The saturation field of a spin-½ Heisenberg strip with four sites, one triangle and two squares per cell

Each cell n ∈ ℤ has spins aₙ, bₙ, cₙ and dₙ of length ½ (ħ = 1), and

H = H₀ − h Sᶻ_total, with H₀ = Σₙ [aₙ·bₙ + aₙ·cₙ + cₙ·bₙ₊₁ + bₙ·dₙ + dₙ·aₙ₊₁ + bₙ·aₙ₊₁ + cₙ·dₙ].

Bracket h_sat, the least h at which the polarized state is a ground state.

Upper bounds are rounded up.

The polarized state has ⟨H₀⟩ = 1.75 per cell. A magnon (one spin lowered by a step) of momentum k costs an eigenvalue of h + T, where the Hermitian matrix T has

T_aa = −2, T_bb = −2, T_cc = −1.5, T_dd = −1.5, T_ab = 0.5 (1 + e^(−ik)), T_ac = 0.5, T_ad = 0.5 e^(−ik), T_bc = 0.5 e^(−ik), T_bd = 0.5, T_cd = 0.5.

With u = cos k, det(h + T) = (h − 2)(h³ − 5h² − 0.5uh + 6.5h + 0.5u² + 1.5u − 2). This is h(h − 3)(h − 2)² at k = 0 and (h − 3)(h − 2)(h − 1)² at k = π. Over all k, the largest root in h occurs at cos k = 1/16. Below it a magnon lowers the energy, so h_sat ≥ h₁ = 3.125, where det(h + T) = 0.5625(u − 0.0625)².

For each spin let ν = ½ − Sᶻ and β = S⁺. Then, summing the quadratic form over sites, H = const + β†(h + T)β + V, with

V = Σₙ [ν(aₙ)ν(bₙ) + ν(aₙ)ν(cₙ) + ν(cₙ)ν(bₙ₊₁) + ν(bₙ)ν(dₙ) + ν(dₙ)ν(aₙ₊₁) + ν(bₙ)ν(aₙ₊₁) + ν(cₙ)ν(dₙ)].

Every part is nonnegative at h₁, so h_sat = h₁ exactly.

For comparison, H is the sum of the translates of

K = a₂·b₂ + a₂·c₂ + c₁·b₂ + b₁·d₁ + d₁·a₂ + b₁·a₂ + c₁·d₁ − h[aᶻ₂ + (1/2) (bᶻ₁ + bᶻ₂ + cᶻ₁ + cᶻ₂) + dᶻ₁],

whose polarized state lies below all its states with 1, 2, 3 and 4 magnons beyond h ≈ 3.4832, 2.939, 2.369 and 1.710 respectively (no larger number needs more than the highest of these), so h_sat ≤ 3.484. Adding to K the best terms that cancel between translates gives 3.12501.

With coupling g on cₙ·dₙ, the cluster a₁…d₂ confirms each h₁ as h_sat to 0.00001:

g | h₁ | reached at
−1 | 3 | k = 0
0.25 | 3.0248 | k ≈ 0.311π
0.5 | 3.0442 | k ≈ 0.362π
1.5 | 3.3083 | k ≈ 0.641π
2 | (5 + √5)/2 ≈ 3.6180 | k = π
3 | 3 + √2 ≈ 4.4142 | k = π